Four estimates tested against bounds for the quantum Fredrickson–Andersen model on a graph of six sites and 15 bonds

The bonds ⟨ij⟩ are 1–2, 1–3, 1–4, 1–5, 1–6, 2–3, 2–4, 2–5, 2–6, 3–4, 3–5, 3–6, 4–5, 4–6, 5–6. Each site is 0 or 1 (excited, at energy δ), and at least one is excited. A site flips with amplitude −g times its number of excited neighbours. On which side of the lowest eigenvalue E₀ do the usual estimates from three moments of a state φ fall?
  (a) g = 1; δ = 1; φ is built from a configuration of lowest energy
  (b) g = 1; δ = −4; φ is built from a configuration of lowest energy
  (c) g = 1; δ = 6; φ is built from a configuration of lowest energy

Bounds are rounded outwards (lower ones down, upper ones up), while estimates and Ritz values are rounded to the nearest. Percentages come from the rounded numbers as printed.

(a) No off-diagonal element is positive, so by Perron–Frobenius some ground state is nonnegative and has every symmetry. Up to the site permutations (1 2 3 4 5 6) and (1 2), the amplitudes (with their weights) are ψ₁ on 100000 (6), ψ₂ on 110000 (15), ψ₃ on 111000 (20), ψ₄ on 111100 (15), ψ₅ on 111110 (6), ψ₆ on 111111 (1). The weight w counts the configurations that share an amplitude. H is symmetric for the squared norm Σ wψ², and ⟨H⟩ = Σ wψ(Hψ)/Σ wψ². On the amplitudes, H acts as
  (Hψ)₁ = ψ₁ − 5ψ₂
  (Hψ)₂ = −2ψ₁ + 2ψ₂ − 8ψ₃
  (Hψ)₃ = −6ψ₂ + 3ψ₃ − 9ψ₄
  (Hψ)₄ = −12ψ₃ + 4ψ₄ − 8ψ₅
  (Hψ)₅ = −20ψ₄ + 5ψ₅ − 5ψ₆
  (Hψ)₆ = −30ψ₅ + 6ψ₆

φ = (1, 0, 0, 0, 0, 0) has Hφ = (1, −2, 0, 0, 0, 0) and H²φ = (11, −6, 12, 0, 0, 0). Its means of H, H² and H³ are 6/6, 66/6, 246/6, so its energy is η = 1, with variance σ² = 10 and third central moment κ = 10. In the span of φ and Hφ, the Ritz values are η + y ± √(y² + σ²) with y = κ/(2σ²), here 3/2 ± √(1/4 + 10) ≈ −1.702, 4.702, and φ's squared overlap with the lower state is p = [1 + y/√(y² + σ²)]/2 ≈ 0.578.

For any positive ψ, the lowest level is a weighted average of the entry-by-entry ratios Hψ/ψ, as the overlap of ψ with that nonnegative ground state shows. So the least ratio is a lower bound (Barta), while ⟨H⟩ is an upper bound. ψ = (3, 8, 16, 27, 41, 58) gives Hψ = (−37, −118, −243, −412, −625, −882), with ratios of about −12.33, −14.75, −15.19, −15.26, −15.24, −15.21. The least gives E₀ ≥ −412/27 ≥ −15.2593, and ⟨H⟩ = (−666 − 14160 − 77760 − 166860 − 153750 − 51156)/(54 + 960 + 5120 + 10935 + 10086 + 3364) ≤ −15.2151.

Hence −15.2593 ≤ E₀ ≤ −15.2151, a gap of 0.27% of the trial energy's depth below the best unsymmetrized configuration (at 1). Numerically (uncertified) E₀ ≈ −15.2170, so the lower bound has 96% of the slack.

Set against that enclosure, the estimates from φ (with the Ritz values and p unrounded) are
  Weinstein, η − σ: −2.162, above E₀
  Temple, η − σ²/(β − η) with the upper Ritz value for β: −1.702, above E₀
  Davidson, which multiplies the lower Ritz value's gain on η by 2 − p: −2.841, above E₀
  connected moments, η − σ⁴/κ: −9.000, above E₀
Temple's formula has returned the lower Ritz value, an upper bound: it needs a β that is at most the second level. Weinstein's interval η ± σ always holds some level, but here not the lowest.

(b) Now
  (Hψ)₁ = −4ψ₁ − 5ψ₂
  (Hψ)₂ = −2ψ₁ − 8ψ₂ − 8ψ₃
  (Hψ)₃ = −6ψ₂ − 12ψ₃ − 9ψ₄
  (Hψ)₄ = −12ψ₃ − 16ψ₄ − 8ψ₅
  (Hψ)₅ = −20ψ₄ − 20ψ₅ − 5ψ₆
  (Hψ)₆ = −30ψ₅ − 24ψ₆

φ = (0, 0, 0, 0, 0, 1) has Hφ = (0, 0, 0, 0, −5, −24) and H²φ = (0, 0, 0, 40, 220, 726). Its means of H, H² and H³ are −24, 726, −24024, so η = −24, with σ² = 150 and κ = 600. The Ritz values are −22 ± √(4 + 150) ≈ −34.410, −9.590, and p ≈ 0.581.

ψ = (1, 1, 3, 8, 18, 36) gives Hψ = (−9, −34, −114, −308, −700, −1404), with ratios of about −9, −34, −38, −38.5, −38.89, −39. The least gives E₀ ≥ −39, and ⟨H⟩ = (−54 − 510 − 6840 − 36960 − 75600 − 50544)/(6 + 15 + 180 + 960 + 1944 + 1296) ≤ −38.7430.

Hence −39 ≤ E₀ ≤ −38.7430, a gap of 1.7% of the trial energy's depth below the best unsymmetrized configuration (at −24). Numerically E₀ ≈ −38.7888, so the lower bound has 82% of the slack.

Set against that enclosure, the estimates from φ (with the Ritz values and p unrounded) are
  Weinstein: −36.247, above E₀
  Temple: −34.410, above E₀
  Davidson: −38.776, undecided
  connected moments: −61.500, below E₀

(c) Now
  (Hψ)₁ = 6ψ₁ − 5ψ₂
  (Hψ)₂ = −2ψ₁ + 12ψ₂ − 8ψ₃
  (Hψ)₃ = −6ψ₂ + 18ψ₃ − 9ψ₄
  (Hψ)₄ = −12ψ₃ + 24ψ₄ − 8ψ₅
  (Hψ)₅ = −20ψ₄ + 30ψ₅ − 5ψ₆
  (Hψ)₆ = −30ψ₅ + 36ψ₆

φ = (1, 0, 0, 0, 0, 0) has Hφ = (6, −2, 0, 0, 0, 0) and H²φ = (46, −36, 12, 0, 0, 0). Its means of H, H² and H³ are 36/6, 276/6, 2736/6, so η = 6, with σ² = 10 and κ = 60. The Ritz values are 9 ± √(9 + 10) ≈ 4.641, 13.359, and p ≈ 0.844.

ψ = (52, 35, 28, 24, 22, 20) gives Hψ = (137, 92, 78, 64, 80, 60), with ratios of about 2.63, 2.63, 2.79, 2.67, 3.64, 3. The least gives E₀ ≥ 92/35 ≥ 2.6285, and ⟨H⟩ = (42744 + 48300 + 43680 + 23040 + 10560 + 1200)/(16224 + 18375 + 15680 + 8640 + 2904 + 400) ≤ 2.7245.

Hence 2.6285 ≤ E₀ ≤ 2.7245, a gap of 2.9% of the trial energy's depth below the best unsymmetrized configuration (at 6). Numerically E₀ ≈ 2.7200, so the lower bound has 95% of the slack.

Set against that enclosure, the estimates from φ (with the Ritz values and p unrounded) are
  Weinstein: 2.838, above E₀
  Temple: 4.641, above E₀
  Davidson: 4.429, above E₀
  connected moments: 4.333, above E₀